A particle in a wavy disc with the harmonics 4 and 5

A hard wall follows (1.25ρ cos t, ρ sin t), with ρ = 1 + 0.05 cos 4t + 0.1 cos 5t. Bound the lowest eigenvalue λ of the continuum −∇² inside.

Bounds, including those on the sums u and v, are rounded outwards (lower ones down, upper ones up). Percentages come from the printed bounds.

The area is 1.2578125π, so Faber–Krahn gives λ ≥ 4.597. In polar coordinates, these two sums solve −∇²ψ = k²ψ exactly, for k = 2.16 and 2.31:

u = J₀(2.16r) + 0.01 J₁(2.16r) cos θ + 0.26 J₂(2.16r) cos 2θ − 0.33 J₃(2.16r) cos 3θ + 0.91 J₄(2.16r) cos 4θ + 7.1 J₅(2.16r) cos 5θ
v = J₀(2.31r) − 0.09 J₁(2.31r) cos θ + 0.23 J₂(2.31r) cos 2θ − 0.38 J₃(2.31r) cos 3θ + 0.47 J₄(2.31r) cos 4θ + 4.7 J₅(2.31r) cos 5θ

Along the part of the wall that symmetry doesn't repeat, with each term rounded to four decimals and left out if that gives zero:

t | r, θ | u on the wall | v on the wall
0° | 1.438, 0.0° | −0.2936 + 0.0030 + 0.1264 − 0.1080 + 0.1331 + 0.3527 = 0.2136 | −0.3488 − 0.0191 + 0.1096 − 0.1375 + 0.0833 + 0.3071 = −0.0054
15° | 1.298, 12.1° | −0.1862 + 0.0040 + 0.1133 − 0.0727 + 0.0647 + 0.1127 = 0.0358 | −0.2592 − 0.0299 + 0.1020 − 0.0945 + 0.0411 + 0.0993 = −0.1412
30° | 1.059, 24.8° | 0.0619 + 0.0049 + 0.0694 − 0.0158 − 0.0079 − 0.0519 = 0.0606 | −0.0217 − 0.0416 + 0.0654 − 0.0212 − 0.0051 − 0.0465 = −0.0707
45° | 0.995, 38.7° | 0.1384 + 0.0044 + 0.0220 + 0.0222 − 0.0361 − 0.0680 = 0.0829 | 0.0560 − 0.0380 + 0.0209 + 0.0299 − 0.0236 − 0.0612 = −0.0160
60° | 1.095, 54.2° | 0.0211 + 0.0031 − 0.0348 + 0.0603 − 0.0446 + 0.0017 = 0.0068 | −0.0626 − 0.0258 − 0.0326 + 0.0805 − 0.0289 + 0.0015 = −0.0679
75° | 1.143, 71.5° | −0.0323 + 0.0016 − 0.0916 + 0.0573 + 0.0176 + 0.1306 = 0.0832 | −0.1151 − 0.0131 − 0.0851 + 0.0760 + 0.0114 + 0.1164 = −0.0095
90° | 1.050, 90.0° | 0.0729 − 0.1061 + 0.0482 = 0.0150 | −0.0107 − 0.1001 + 0.0313 = −0.0795
105° | 0.946, 108.5° | 0.1993 − 0.0018 − 0.0752 − 0.0370 + 0.0092 − 0.0551 = 0.0394 | 0.1189 + 0.0160 − 0.0720 − 0.0500 + 0.0060 − 0.0497 = −0.0308
120° | 0.988, 125.8° | 0.1474 − 0.0033 − 0.0313 − 0.0475 − 0.0312 − 0.0011 = 0.0330 | 0.0653 + 0.0286 − 0.0298 − 0.0641 − 0.0204 − 0.0010 = −0.0214
135° | 1.155, 141.3° | −0.0462 − 0.0039 + 0.0254 − 0.0312 − 0.0603 + 0.1337 = 0.0175 | −0.1286 + 0.0317 + 0.0236 − 0.0413 − 0.0389 + 0.1191 = −0.0344
150° | 1.266, 155.2° | −0.1574 − 0.0039 + 0.0797 + 0.0232 − 0.0143 + 0.1148 = 0.0421 | −0.2333 + 0.0300 + 0.0722 + 0.0302 − 0.0091 + 0.1014 = −0.0086
165° | 1.234, 167.9° | −0.1268 − 0.0044 + 0.1105 + 0.0658 + 0.0550 − 0.0904 = 0.0097 | −0.2051 + 0.0346 + 0.1009 + 0.0863 + 0.0352 − 0.0801 = −0.0282
180° | 1.188, 180.0° | −0.0802 − 0.0048 + 0.1182 + 0.0755 + 0.0731 − 0.1552 = 0.0266 | −0.1612 + 0.0385 + 0.1089 + 0.0996 + 0.0470 − 0.1379 = −0.0051

A fine grid with a bound on the second derivative proves u ≥ 0.0060 and v ≤ −0.0050 on the whole wall. As v(0) = 1, a nodal domain of v lies inside, so λ ≤ 2.31² = 5.3361. If u were negative somewhere inside, that nodal domain would have the level 2.16², and so by Faber–Krahn an area of at least 1.239π. For r ≤ 0.15, |Jₘ(x)| ≤ (x/2)ᵐ/m! gives u ≥ J₀(0.324) − 0.006 > 0. The remaining area 1.2353125π is too small. So u is positive, and by Barta λ ≥ 2.16² = 4.6656. Linear programs for the coefficients, which must leave a margin for the gaps in the grid, give:

highest order | lower | upper | gap/upper | time
0 | 2.79 | 6.56 | 57% | 0.1 s
1 | 3.15 | 6.34 | 50% | 0.2 s
2 | 3.85 | 5.96 | 35% | 0.2 s
4 | 4.00 | 5.83 | 31% | 0.4 s
7 | 4.72 | 5.26 | 10% | 0.9 s
11 | 4.87 | 5.11 | 4.7% | 1.3 s
17 | 4.92 | 5.06 | 2.8% | 1.3 s

The best lower bound, 4.92, beats Faber–Krahn by 7.0%.